Power iteration with two-sided bounds for hard-core bosons on a ring of eight sites

The bonds ⟨ij⟩ are 1–2, 1–8, 2–3, 3–4, 4–5, 5–6, 6–7, 7–8. N bosons, at most one to a site, have H = Σ [V nᵢnⱼ − t(bᵢ†bⱼ + bⱼ†bᵢ)]. Enclose the lowest eigenvalue E₀ for
  (a) N = 3; t = 2; V = −1
  (b) N = 3; t = 1; V = 2
  (c) N = 3; t = 1; V = 1
  (d) N = 3; t = 3; V = −1

Bounds are rounded outwards (lower ones down, upper ones up). Percentages come from the rounded numbers as printed.

(a) No off-diagonal element is positive, so by Perron–Frobenius some ground state is nonnegative and has every symmetry. Up to the site permutations (1 2 3 4 5 6 7 8) and (1 3)(4 8)(5 7), the amplitudes (with their weights) are ψ₁ on 11100000 (8), ψ₂ on 11010000 (16), ψ₃ on 11001000 (16), ψ₄ on 10101000 (8), ψ₅ on 10100100 (8). The weight w counts the configurations that share an amplitude. H is symmetric for the squared norm Σ wψ², and ⟨H⟩ = Σ wψ(Hψ)/Σ wψ². On the amplitudes, H acts as
  (Hψ)₁ = −2ψ₁ − 4ψ₂
  (Hψ)₂ = −2ψ₁ − 3ψ₂ − 2ψ₃ − 2ψ₄
  (Hψ)₃ = −2ψ₂ − 3ψ₃ − 2ψ₄ − 2ψ₅
  (Hψ)₄ = −4ψ₂ − 4ψ₃ − 4ψ₅
  (Hψ)₅ = −4ψ₃ − 4ψ₄ − 4ψ₅

For any positive ψ, E₀ lies between the least and the greatest ratio Hψ/ψ (Collatz–Wielandt), taken entry by entry. A well-chosen constant minus H amplifies the ground state. Apply −2 − H repeatedly, removing common factors. Each row gives valid bounds, rounded outwards, with the first entry that sets each, and the best are kept:
ψ | Hψ | least ratio | greatest ratio
(1, 1, 1, 1, 1) | (−6, −9, −9, −12, −12) | −12.0000 (ψ₄) | −6.0000 (ψ₁)
(4, 7, 7, 10, 10) | (−36, −63, −75, −96, −108) | −10.8000 (ψ₅) | −9.0000 (ψ₁)
(28, 49, 61, 76, 88) | (−252, −477, −609, −792, −900) | −10.4211 (ψ₄) | −9.0000 (ψ₁)
(196, 379, 487, 640, 724) | (−1908, −3783, −4947, −6360, −7404) | −10.2266 (ψ₅) | −9.7346 (ψ₁)
The last ψ has ⟨H⟩ = −139926048/13870496 ≤ −10.0880.

Hence −10.2266 ≤ E₀ ≤ −10.0880, a gap of 1.7% of the trial energy's depth below the best unsymmetrized configuration (at −2). Numerically (uncertified) E₀ ≈ −10.0904, so the lower bound has 98% of the slack.

(b) Now
  (Hψ)₁ = 4ψ₁ − 2ψ₂
  (Hψ)₂ = −ψ₁ + ψ₂ − ψ₃ − ψ₄
  (Hψ)₃ = −ψ₂ + ψ₃ − ψ₄ − ψ₅
  (Hψ)₄ = −2ψ₂ − 2ψ₃ − 2ψ₅
  (Hψ)₅ = −2ψ₃ − 2ψ₄ − 2ψ₅

Apply 3 − H repeatedly:
ψ | Hψ | least ratio | greatest ratio
(1, 1, 1, 1, 1) | (2, −2, −2, −6, −6) | −6.0000 (ψ₄) | 2.0000 (ψ₁)
(1, 5, 5, 9, 9) | (−6, −10, −18, −38, −46) | −6.0000 (ψ₁) | −2.0000 (ψ₂)
(9, 25, 33, 65, 73) | (−14, −82, −130, −262, −342) | −4.6850 (ψ₅) | −1.5555 (ψ₁)
(41, 157, 229, 457, 561) | (−150, −570, −946, −1894, −2494) | −4.4457 (ψ₅) | −3.6305 (ψ₂)
The last ψ has ⟨H⟩ = −23064720/5435448 ≤ −4.2433.

Hence −4.4457 ≤ E₀ ≤ −4.2433, a gap of 4.8% of the trial energy's depth below the best unsymmetrized configuration (at 0). Numerically E₀ ≈ −4.2568, so the lower bound has 93% of the slack.

(c) Now
  (Hψ)₁ = 2ψ₁ − 2ψ₂
  (Hψ)₂ = −ψ₁ − ψ₃ − ψ₄
  (Hψ)₃ = −ψ₂ − ψ₄ − ψ₅
  (Hψ)₄ = −2ψ₂ − 2ψ₃ − 2ψ₅
  (Hψ)₅ = −2ψ₃ − 2ψ₄ − 2ψ₅

Apply 1 − H repeatedly:
ψ | Hψ | least ratio | greatest ratio
(1, 1, 1, 1, 1) | (0, −3, −3, −6, −6) | −6.0000 (ψ₄) | 0.0000 (ψ₁)
(1, 4, 4, 7, 7) | (−6, −12, −18, −30, −36) | −6.0000 (ψ₁) | −3.0000 (ψ₂)
(7, 16, 22, 37, 43) | (−18, −66, −96, −162, −204) | −4.7442 (ψ₅) | −2.5714 (ψ₁)
(25, 82, 118, 199, 247) | (−114, −342, −528, −894, −1128) | −4.5669 (ψ₅) | −4.1707 (ψ₂)
The last ψ has ⟨H⟩ = −5120544/1140248 ≤ −4.4907.

Hence −4.5669 ≤ E₀ ≤ −4.4907, a gap of 1.7% of the trial energy's depth below the best unsymmetrized configuration (at 0). Numerically E₀ ≈ −4.4940, so the lower bound has 96% of the slack.

(d) Now
  (Hψ)₁ = −2ψ₁ − 6ψ₂
  (Hψ)₂ = −3ψ₁ − 4ψ₂ − 3ψ₃ − 3ψ₄
  (Hψ)₃ = −3ψ₂ − 4ψ₃ − 3ψ₄ − 3ψ₅
  (Hψ)₄ = −6ψ₂ − 6ψ₃ − 6ψ₅
  (Hψ)₅ = −6ψ₃ − 6ψ₄ − 6ψ₅

Apply −3 − H repeatedly:
ψ | Hψ | least ratio | greatest ratio
(1, 1, 1, 1, 1) | (−8, −13, −13, −18, −18) | −18.0000 (ψ₄) | −8.0000 (ψ₁)
(1, 2, 2, 3, 3) | (−14, −26, −32, −42, −48) | −16.0000 (ψ₃) | −13.0000 (ψ₂)
(11, 20, 26, 33, 39) | (−142, −290, −380, −510, −588) | −15.4546 (ψ₄) | −12.9090 (ψ₁)
(109, 230, 302, 411, 471) | (−1598, −3386, −4544, −6018, −7104) | −15.0829 (ψ₅) | −14.6423 (ψ₄)
The last ψ has ⟨H⟩ = −82365600/5526808 ≤ −14.9029.

Hence −15.0829 ≤ E₀ ≤ −14.9029, a gap of 1.4% of the trial energy's depth below the best unsymmetrized configuration (at −2). Numerically E₀ ≈ −14.9060, so the lower bound has 98% of the slack.